Casimir bounds for Cr₄ as a triangle with a dangling site

All 4 sites are Cr³⁺ (s = 3/2). H = Σ J Sᵢ·Sⱼ over 4 bonds (model values, cm⁻¹):
J = 12 on 3–4
J = 8 on 1–2, 1–3, 2–3
Bound E₀, the lowest of its 256 energies, by splitting H into solvable pieces.

Bounds are rounded outwards (lower ones down, upper ones up). Gaps, the slack and its shares come from the printed numbers.

If H is a sum of pieces, E₀ is at least the sum of their lowest eigenvalues. S(A) sums the spins on the sites A, so S(A)² = Σ s(s+1) + 2Σ Sᵢ·Sⱼ. Two such spins of sizes a and b, coupled to c (written a ⊗ b → c), have S(A)·S(B) = [c(c+1) − a(a+1) − b(b+1)]/2. Images are under (1 2).

Minimizing each bond, E₀ ≥ −3×8×(3/2)×(3/2 + 1) − 12×(3/2)×(3/2 + 1) = −135. That would need S₃·S(1,2,4) = −3×3.75 = −11.25, below its minimum −8.25.

A star is a site with some of its neighbours. A linear program shares the couplings among stars:
  8 S₃·S(1,2,4) ≥ −8×(3/2)×(9/2 + 1) = −66
  8 S₁·S₂ ≥ −8×(3/2)×(3/2 + 1) = −30
  4 S₃·S₄ ≥ −4×(3/2)×(3/2 + 1) = −15
Pairs in several pieces get their full J: 8 + 4 = 12 on 3–4. So E₀ ≥ −66 − 30 − 15 = −111. No weights do better: ⟨Sᵢ·Sⱼ⟩ = −3.75 on 1–2, 3–4; −2.25 on 1–3, 2–3 obeys all such inequalities at this energy. But it makes S(1,2,3)² = 11.25 + 2×(−3.75 − 2×2.25) = −5.25, below its minimum 0.75.

Adding triangles:
  4 S(1,2,3)² ≥ 4×(1/2)×(3/2) = 3
  12 S₃·S₄ ≥ −12×(3/2)×(3/2 + 1) = −45
Subtract the squares' s(s+1) terms, 12×3.75 = 45. So E₀ ≥ 3 − 45 − 45 = −87.

S(A)², S(B)² and S(A)·S(B) commute, so mixed pieces are solvable too, bonded or not:
  8 S₃·S(1,2,4) + 2 S(1,2,4)² is least at 3/2 ⊗ 5/2 → 1: 8×(−5.25) + 2×8.75 = −24.5
  −4 S₄·S(1,2) + 2 S(1,2)² is least at 3/2 ⊗ 1 → 5/2: −4×1.5 + 2×2 = −2
  4 S₃·S₄ ≥ −4×(3/2)×(3/2 + 1) = −15
Pairs in several pieces get their full J: 2×4 = 8 on 1–2; 4 − 4 = 0 on 1–4; 8 + 4 = 12 on 3–4. Subtract the squares' s(s+1) terms, 10×3.75 = 37.5. So E₀ ≥ −24.5 − 2 − 15 − 37.5 = −79.

Any state's mean energy bounds E₀ from above. A collinear state with 3 down frustrates 1–2 and gives −27 − 2×18 + 18 = −45. In a coupled state Sᵢ acts as gᵢS(A) (projection theorem), with g = 1 at first. Joining A to B adds the energy K times the product S(A)·S(B), where K = Σ J gᵢgⱼ over the bonds between them:
  S₁ with S₂, 3/2 ⊗ 3/2 → 1: product (2 − 3.75 − 3.75)/2 = −2.75, K = 8, energy −22; g scales by 1/2 and 1/2.
  S(1,2) with S₄, 1 ⊗ 3/2 → 5/2: product (8.75 − 2 − 3.75)/2 = 1.5, K = 0, energy 0; g scales by (2 + 1.5)/8.75 = 2/5 and 3/5.
  S(1,2,4) with S₃, 5/2 ⊗ 3/2 → 1: product (2 − 8.75 − 3.75)/2 = −5.25, K = 2×8×(1/5) + 12×(3/5) = 10.4, energy −54.6.
So E₀ ≤ −22 − 54.6 = −76.6, with S = 1.

method | certified E₀ | relative gap to −76.955
4 bonds | ≥ −135.000 | 75%
+ 6 stars | ≥ −111.000 | 44%
+ 1 triangle | ≥ −87.000 | 13%
3 pieces as above | ≥ −79.000 | 2.7%
SDP, ⟨O†O⟩ ≥ 0 for O linear in the spins (4 moments, <0.1 s) | ≥ −90.001 | 17%
SDP, O quadratic (17 moments, <0.1 s) | ≥ −77.128 | 0.22%
collinear | ≤ −45.000 | 42%
coupled | ≤ −76.600 | 0.46%
diagonalization (blocks ≤ 11, <0.1 s) | −76.956 to −76.955 | 0

Uncertified ⟨Sᵢ·Sⱼ⟩, averaged over images, in the ground state (coupled state in brackets): −2.75 (−2.75) on 1–2, −0.95 (−1.05) on 1–3, −3.31 (−3.15) on 3–4. The last split's slack, −76.955 + 79 = 2.045, divides among its pieces by how far their means in that state (from unrounded correlations) exceed their minima:
piece | mean | minimum | share with images
4 S₃·S₄ | −13.25 | −15 | 86%
8 S₃·S(1,2,4) + 2 S(1,2,4)² | −24.35 | −24.5 | 7%
−4 S₄·S(1,2) + 2 S(1,2)² | −1.85 | −2 | 7%

Diagonalization finds S = 1 for the ground state. It puts other total spins, led by 0, above −75.001, so at least 1.954 cm⁻¹ higher.